Cutting planes from counting electrons and coupling spins: the valence electrons of AlSi⁻ at 4.90 Å

AlSi⁻, with its nuclei 4.90 Å apart along z. We keep 8 electrons in 8 localized ROHF/cc-pVDZ orbitals of the triplet, and freeze the other 20. Filled in the mean field: 1 = s(Si), 2 = s(Al), 3 = πx(Al–Si). Half filled: 4 = pz(Si), 5 = py(Si). Empty: 6 = πx*(Al–Si), 7 = py(Al), 8 = pz(Al).

H = Σ h_pq E_pq + ½ Σ (pq|rs)(E_pq E_rs − δ_qr E_ps), where E_pq = a_p†a_q + b_p†b_q, and a and b annihilate up and down electrons. Our bounds are for this finite model, defined by these rounded integrals, with h_pq = h_qp, (pq|rs) = (qp|rs) = (rs|pq) and all others zero. Repulsion integrals under 2 were replaced by their mean field. All energies are in millihartree.
h11 = −1915, h22 = −1434, h33 = −1187, h44 = −1571, h55 = −1548, h66 = −1517, h77 = −1187, h88 = −1226, h12 = −4, h14 = 61, h18 = 20, h24 = 11, h28 = −83, h36 = 138, h48 = −21, h57 = 7
(11|11) = 405, (11|22) = 106, (11|33) = 141, (11|44) = 357, (11|55) = 357, (11|66) = 328, (11|77) = 104, (11|88) = 115, (22|22) = 338, (22|33) = 248, (22|44) = 113, (22|55) = 105, (22|66) = 140, (22|77) = 310, (22|88) = 310, (33|33) = 218, (33|44) = 139, (33|55) = 133, (33|66) = 160, (33|77) = 226, (33|88) = 228, (44|44) = 349, (44|55) = 310, (44|66) = 286, (44|77) = 110, (44|88) = 123, (55|55) = 349, (55|66) = 285, (55|77) = 103, (55|88) = 113, (66|66) = 299, (66|77) = 133, (66|88) = 141, (77|77) = 312, (77|88) = 277, (88|88) = 312
(13|13) = 11, (14|14) = 76, (15|15) = 76, (16|16) = 68, (23|23) = 46, (26|26) = 12, (27|27) = 68, (28|28) = 67, (34|34) = 3, (35|35) = 3, (36|36) = 55, (37|37) = 13, (38|38) = 13, (45|45) = 20, (46|46) = 17, (48|48) = 3, (56|56) = 17, (67|67) = 3, (68|68) = 3, (78|78) = 18
(11|14) = 2, (11|18) = −8, (11|24) = −6, (11|28) = 18, (11|36) = −89, (11|48) = 22, (11|57) = −5, (22|14) = −16, (22|24) = 7, (22|36) = 69, (22|48) = −13, (22|57) = 2, (33|14) = −13, (33|24) = 3, (33|28) = 5, (33|36) = 38, (33|48) = −6, (44|14) = −4, (44|18) = −6, (44|24) = −7, (44|28) = 20, (44|36) = −71, (44|48) = 19, (44|57) = −4, (55|18) = −6, (55|24) = −6, (55|28) = 17, (55|36) = −74, (55|48) = 17, (55|57) = −5, (66|14) = −4, (66|18) = −6, (66|24) = −4, (66|28) = 14, (66|36) = −64, (66|48) = 14, (66|57) = −3, (77|14) = −15, (77|24) = 6, (77|28) = 2, (77|36) = 59, (77|48) = −11, (77|57) = 2, (88|14) = −18, (88|24) = 5, (88|28) = 4, (88|36) = 55, (88|48) = −13, (88|57) = 2
(13|16) = −27, (14|18) = 7, (14|28) = −5, (14|36) = −4, (14|48) = 2, (15|17) = −2, (15|27) = 3, (15|58) = −2, (16|23) = −2, (16|34) = 2, (16|68) = −2, (18|36) = 3, (23|26) = 23, (23|46) = 2, (24|28) = −4, (24|36) = 4, (27|47) = 3, (27|78) = 2, (28|36) = −6, (34|46) = −7, (35|56) = −7, (36|48) = −10, (36|57) = 2, (37|67) = 6, (38|68) = 6, (45|58) = 2, (46|68) = 2

How far can a lower bound on the energy E of the lowest triplet be raised by linear inequalities that can be derived by hand, with no new matrix conditions? The variational 2-RDM (two-electron reduced density matrix) lower bound, or bootstrap, is a semidefinite program. Its unknowns are the one- and two-body moments (expectation values), and it minimizes ⟨H⟩ under conditions that the true state meets. The moments that it finds, the minimizer, need not be those of any state. They can be taken real, and averaged over spin rotations and the changes of orbitals' signs that leave H unchanged. For an open shell, averaging over rotations makes the program smaller but the bound weaker. We start with the sum rules ⟨N⟩ = 8, ⟨E_pq N⟩ = 8⟨E_pq⟩ and ⟨S²⟩ = 2, and with ⟨O†O⟩ ≥ 0 for every O that removes two electrons (the P condition), adds two (Q) or moves one (G). At each step we try several further conditions, and keep the cheapest that gains at least nine tenths as much as the best.

For orbital 1, say, α1 = a1†a1, β1 = b1†b1, α1′ = 1 − α1, n1 = E11, m1 = 2 − n1, S1 is its spin, and z1, s1 and d1 project on zero, single and double occupation. A configuration lists the number of electrons in each orbital. The upper bound comes from a truncated configuration-interaction (CI) trial state, here CI in the configurations 22011110, 22111010, 22001111, 20211110, 20011112, 20111012, 22101011, 20111210, 12011111, 22112000, 12021110 and 21011111, at −6894.386. Its main configurations, with their weights rounded down, are 22011110 61.9%, 22111010 32.5%, 22001111 1.6%, 20011112 1.0%, 20211110 1.0%, 20111012 0.62%. We build several such states with the help of full CI, which is affordable here, and pick one with a small error. Full CI also guides the search, by showing how much is left to gain. Numbers are computed in floating point unless they are called proved. Proved bounds are rounded outwards. Unproved energies and gains can be off by 1 in their last digit, as we round them so that they add up. Working uses the printed numbers, an expectation value given without working uses the unrounded moments, and a 0 may be a small number rounded.

Step 1. P, Q and G give −6934.608, which leaves a gap of 40.222. We show a few of the moments, rounded, in units of 10⁻³. We mostly pick ones that differ a lot from the trial state's, or that a test below depends on.
moment | meaning | trial state | minimizer
n3 | electrons in πx(Al–Si) | 360 | 963
s7 | py(Al) singly occupied | 998 | 473
z2 | s(Al) empty | 30 | 76
S2·S4 | spin correlation of s(Al) and pz(Si) | 0 | −44
S2·S7 | spin correlation of s(Al) and py(Al) | 0 | 28
E63 | an electron from πx(Al–Si) to πx*(Al–Si) | −458 | −230
E72² | a pair from s(Al) to py(Al) | 0 | −246
Against the trial state, the minimizer changes the terms of H that move no electrons by +49.24. Among the others, it saves most on moving an electron from πx(Al–Si) to πx*(Al–Si) (−39.51), then a pair from s(Al) to py(Al) (−16.73).

To find the numbered tests, we scan thousands of simple inequalities at the minimizer, and pick a few that it breaks, favouring short ones with a large estimated gain.

(1) The spin of s(Al) can't pair fully with pz(Si) and py(Si) at once. They have spin j ≤ 1, and its product with a spin ½ is at least −(j + 1)/2. So S2·(S4 + S5) ≥ −s2.
⟨s2 + S2·S4 + S2·S5⟩ = 9 + (−44) + (−40) = −75, which is impossible. The trial state gives 0.5.

(2) The spin of py(Al) can couple to s(Al) only while that holds one electron, and S2·S7 is −¾ in a singlet and ¼ in a triplet. So S2·S7 ≤ ¼ s2.
⟨¼ s2 − S2·S7⟩ = ¼(9) − 28 = −25.75, which is impossible. The trial state gives 0.

(3) W = S2·S4 − 3 S2·S7 vanishes unless s(Al) has an unpaired electron. If only orbital 4 has one too, W ≥ −¾, and if only 7 has, W ≥ −¾. If both have, W is −½ in the quartet and ½ ± ½√13 in the doublets. So, rounding down, W ≥ −(11/8) s2.
⟨(11/8) s2 + S2·S4 − 3 S2·S7⟩ = (11/8)(9) + (−44) − 3(28) ≈ −116, which is impossible. The trial state gives 0.4.

A triangle inequality says that the probabilities of an occupation pattern on three spin orbitals and of its opposite have a nonnegative sum.
A condition's cost is its number of Lagrange multipliers: one for an equation or inequality, and r(r + 1)/2 for each spin block with r rows, which makes 6304 for P, Q and G. Its gain is the rise in the bound when we add it and solve again.
condition | cost | gain
(1) alone | 1 | 0.656
(2) alone | 1 | 1.615
(3) alone | 1 | 1.647
(2) for every choice of orbitals | 56 | 3.746
(1) for every choice of orbitals | 168 | 0.832
(3) for every choice of orbitals | 336 | 3.904
all triangle inequalities | 1120 | 2.769
We keep (2) for every choice of orbitals, and the gap falls to 36.476.

Step 2.
moment | meaning | trial state | minimizer
d6 | πx*(Al–Si) doubly occupied | 2 | 83
n3 | electrons in πx(Al–Si) | 360 | 1020
s7 | py(Al) singly occupied | 998 | 411
z2 | s(Al) empty | 30 | 56
E63 | an electron from πx(Al–Si) to πx*(Al–Si) | −458 | −221

(4) X = n3 + n6 − 1, the electrons in πx(Al–Si) and πx*(Al–Si) less 1, takes integer values, so X² ≥ X.
⟨X⟩ = ⟨n3 + n6 − 1⟩ = 1020 + 579 − 1000 = 599
⟨X²⟩ = ⟨1 − n3 − n6 + 2 d3 + 2 d6 + 2 n3n6⟩ = 1000 − 1020 − 579 + 2(153) + 2(83) + 2(259) = 391
⟨½X(X − 1)⟩ = ½(391) − ½(599) = −104, which is impossible. The trial state gives 12.8.

(5) W = 3 S2·S6 + 2 S2·S4 vanishes unless s(Al) has an unpaired electron. If only orbital 6 has one too, W ≥ −9/4, and if only 4 has, W ≥ −3/2. If both have, W is 5/4 in the quartet and −5/4 ± ½√7 in the doublets. So, rounding down, W ≥ −(21/8) s2.
⟨(21/8) s2 + 3 S2·S6 + 2 S2·S4⟩ = (21/8)(7) + 3(−16) + 2(−27) ≈ −84, which is impossible. The trial state gives 1.6.

condition | cost | gain
(4) alone | 1 | 0.434
(5) alone | 1 | 0.249
(4) and (5) | 2 | 0.665
(4) for every choice of orbitals | 28 | 0.434
(5) for every choice of orbitals | 336 | 0.371
(3) for every choice of orbitals | 336 | 0.342
all triangle inequalities | 1120 | 0.795
The last addition has cut the gain of (3) for every choice of orbitals from 3.904 to 0.342. We keep all triangle inequalities, and the gap falls to 35.681.

Step 3.
moment | meaning | trial state | minimizer
n3 | electrons in πx(Al–Si) | 360 | 944
s7 | py(Al) singly occupied | 998 | 481
m1n6 | holes in s(Si) times electrons in πx*(Al–Si) | 2 | 52
m2n6 | holes in s(Al) times electrons in πx*(Al–Si) | 53 | 137
E63 | an electron from πx(Al–Si) to πx*(Al–Si) | −458 | −240

(6) X = n3 + n6 − m1 − 1, the electrons in s(Si), πx(Al–Si) and πx*(Al–Si) less 3, takes integer values, so X² ≥ X.
⟨X⟩ = ⟨n3 + n6 − m1 − 1⟩ = 944 + 561 − 33 − 1000 = 472
⟨X²⟩ = ⟨1 + 3 m1 − n3 − n6 + 2 z1 + 2 d3 + 2 d6 − 2 m1n3 − 2 m1n6 + 2 n3n6⟩ = 1000 + 3(33) − 944 − 561 + 2(15) + 2(132) + 2(74) − 2(22) − 2(52) + 2(196) = 280
⟨½X(X − 1)⟩ = ½(280) − ½(472) = −96, which is impossible. The trial state gives 15.

(7) X = α3 + β3 + α6 + β6 − α2′ − 1 takes integer values, so X(X − 1) ≥ 0.
⟨½X(X − 1)⟩ = ⟨1 + 2 α2′ − α3 − β3 − α6 − β6 − α2′α3 − α2′β3 − α2′α6 − α2′β6 + α3β3 + α3α6 + β3α6 + α3β6 + β3β6 + α6β6⟩ = 1000 + 2(59) − 472 − 472 − 280 − 280 − 21 − 22 − 36 − 32 + 132 + 6 + 92 + 92 + 6 + 74 = −95, which is impossible. The trial state gives 17.7. Mixing in 95/112.7 ≈ 84% of the trial state would repair it, so alone it can close at most that much of the gap.

condition | cost | gain
(6) alone | 1 | 0.294
(7) alone | 1 | 0.271
(4) alone | 1 | 0.336
(4) and (5) | 2 | 0.375
(6) for every choice of orbitals | 56 | 0.295
(7) for every choice of orbitals | 168 | 0.353
We keep (4) and (5), and the gap falls to 35.306.

One more scan finds no promising inequality that differs much from the earlier tests, so we stop.

Erdahl's T1 condition is ⟨O†O + OO†⟩ ≥ 0 for any sum O of products of three annihilators. The three-body terms cancel. T2 is like T1, but for products of a creator followed by two annihilators. T2′ extends T2 by letting each of its two squares add its own single annihilators, on any of the same orbitals, to O.
These three additions cost 1178, and close 12% of the gap. Leaving out each addition in turn would lose 1.756, 0.505 and 0.375. For comparison, P, Q and G would leave 32.980 with all of T1 at a cost of 15792, or 25.753 with all of T2′ at a cost of 164856. On top of all of T2′, our inequalities would still gain 0.612, so it doesn't imply them all.

For the member of the multiplet with Sz = S, which S₊ annihilates, instead of the average over rotations, P, Q and G alone would cost 18200 and leave an energy gap of 35.648.

For the conditions that we kept, the Lagrange multipliers write H as a constant plus terms with nonnegative expectation values (a sum-of-squares certificate, too long to print). Rounding them and the trial state, checking in exact arithmetic and rounding the result outwards proves −6929.693 ≤ E ≤ −6894.386.
Evaluating the certificate in the trial state shows where the remaining gap is, rounded so as to add up: 2.547 in P, 4.254 in Q, 27.533 in G, 0.138 in (2) for every choice of orbitals, 0.768 in all triangle inequalities and 0.066 in (4) and (5). Full CI gives −6896.882, so 2.496 of the gap is the trial state's own error.